Linear HHeH³⁺ along a magnetic field of 1.2e9 T

Nuclei of charges 1, 2 and 1 are fixed on the z axis at −0.1, 0 and 0.1, at distances r₁, r₂ and r₃ from the electron. In atomic units the nonrelativistic electron has H = ½(p + A)² − 2500 − 1/r₁ − 2/r₂ − 1/r₃, with A = 2500(−y, x, 0), so B = 5000, and the lowest Landau level is at 0. In the 3D continuum, enclose E, the lowest level with L_z = 0.

Bounds, including those on constants and percentages, are rounded outwards (lower ones down, upper ones up), as are the least and greatest depths. Gaps and percentages come from the printed numbers.

A share 0.078 of p²/2 holds the united charge's level n = 1 at −8/0.078, and lowers the Landau level by 2500(1 − √0.922) ≈ 99.5, so E ≥ −203.

The Landau level n costs 5000n. Let Vₙ(z) be the attraction's element between levels 0 and n. A unit charge at the origin has V₀ = 50·g, with ζ = 50·|z| and g = √π exp(ζ²) erfc ζ. That peaks at √(2500π) ≤ 88.7, where (Vₙ/V₀)² = 1/4, 9/64 and 25/256 for n = 1, 2, 3, and falls as 1/|z| − 0.0002/|z|³. On n ≥ 1, a computed matrix norm gives 1/r ≤ 1.61n√B, so the attraction uses at most 4·1.61/√5000 ≤ 0.092 of those levels' cost. Completing the square on them puts E between the lowest levels of the 1D wells V₀ (of all the nuclei) and
  W = V₀ + Y/0.908,  Y = Σ Vₙχₙ over all n ≥ 1.
Freezing z gives χₙ = Vₙ/(5000n), and Schur's test allows the smoothed χₙ = (5000n + ½p_z²)⁻¹Vₙ. The table's Y is summed from unrounded Vₙ.
z | axial attraction | V₀ | V₁ | V₂ | frozen Y | smoothed Y
0 | ∞ | 197 | 89.0 | 66 | 2.8 | 1.4
0.05 | 66.7 | 62.7 | 3.37 | 0.49 | 0.0023 | 0.0035
0.1 | ∞ | 113 | 44.7 | 33 | 0.70 | 0.36
0.105 | 224 | 91.8 | 26.2 | 16 | 0.18 | 0.15
0.11 | 123 | 77.2 | 16.2 | 8.3 | 0.062 | 0.066
0.12 | 71.2 | 58.9 | 7.07 | 2.5 | 0.011 | 0.015
0.14 | 43.5 | 40.9 | 2.00 | 0.37 | 8.2e-4 | 0.0013
0.2 | 23.3 | 23.1 | 0.235 | 0.0099 | 1.1e-5 | 1.2e-5
0.5 | 8.17 | 8.16 | 0.00721 | 2.1e-5 | 1.0e-8 | 1.0e-8

The nodes of u″ = −q²u, q² = 2(depth + ε), count the levels below ε. Take ε = −75.2 with the frozen W's greatest depth in each step, and ε = −52 with V₀'s least. Start from u′(0) = 0, by symmetry, and carry q and u′/u unrounded.
z | greatest | q | final u′/u | least | q | final u′/u
0 to 0.005 | 200 | 15.8 | −1.25 | 156 | 14.4 | −1.04
0.005 to 0.011 | 158 | 12.9 | −2.26 | 124 | 12.0 | −1.92
0.011 to 0.02 | 125 | 9.98 | −3.23 | 96 | 9.38 | −2.76
0.02 to 0.03 | 96.3 | 6.50 | −3.77 | 78.3 | 7.25 | −3.38
0.03 to 0.05 | 78.5 | 2.57 | −4.22 | 62.5 | 4.58 | −4.08
0.05 to 0.08 | 67.8 | 3.85i | −4.33 | 60.5 | 4.12 | −5.24
0.08 to 0.096 | 97.5 | 6.68 | −5.42 | 67.6 | 5.59 | −6.26
0.096 to 0.107 | 114 | 8.81 | −6.68 | 85.3 | 8.16 | −7.52
0.107 to 0.12 | 85.6 | 4.56 | −7.61 | 58.8 | 3.69 | −8.53
0.12 to 0.16 | 59 | 5.69i | −9.04 | 32 | 6.32i | −10.5
Beyond 0.16 the depths 32.2 and 0 add a node if u′/u < −9.27 and −10.2. With 0 and 1 nodes in z > 0, −75.2 ≤ E ≤ −52.

With fine steps, and χ₁ to χ_N smoothed and used in the trial f(z)(|0⟩ + Σχₙ|n⟩):
N | lower | upper | gap/binding | seconds
0 | −62.82 | −62.66 | 0.25% | 0.7
1 | −62.796 | −62.740 | 0.089% | 0.6
3 | −62.789 | −62.760 | 0.046% | 0.6
10 | −62.787 | −62.766 | 0.033% | 0.7
40 | −62.786 | −62.768 | 0.029% | 0.6
Relative gaps use the electron's binding energy at the best upper bound, 62.768, or about 1710 eV. The adiabatic approximation, which keeps V₀ alone, has its level between −62.674 and −62.669. So the fine steps account for a gap of at most 0.0080%, and that approximation misses between 0.14% and 0.19% of the binding. The binding energy is overstated 3.2 times by the shared kinetic energy.

The adiabatic state has ⟨V₀⟩ ≈ 77.4 and √⟨z²⟩ ≈ 0.0961 (uncertified), and rms distance from the axis √(2/5000) ≈ 0.0200.

At spacing R the nuclei repel with (9/2)/R:
R | E from | to | total from | to
0.025 | −82.61 | −82.56 | 97.39 | 97.44
0.05 | −75.35 | −75.32 | 14.65 | 14.68
0.075 | −68.54 | −68.51 | −8.54 | −8.51
0.1 | −62.79 | −62.76 | −17.79 | −17.76
0.15 | −54.19 | −54.16 | −24.19 | −24.16
0.2 | −48.38 | −48.36 | −25.88 | −25.86
0.4 | −38.57 | −38.55 | −27.32 | −27.30
These points don't bracket a minimum. A lone He⁺ with L_z = 0 has its lowest level between −32.67 and −32.65, below every total here.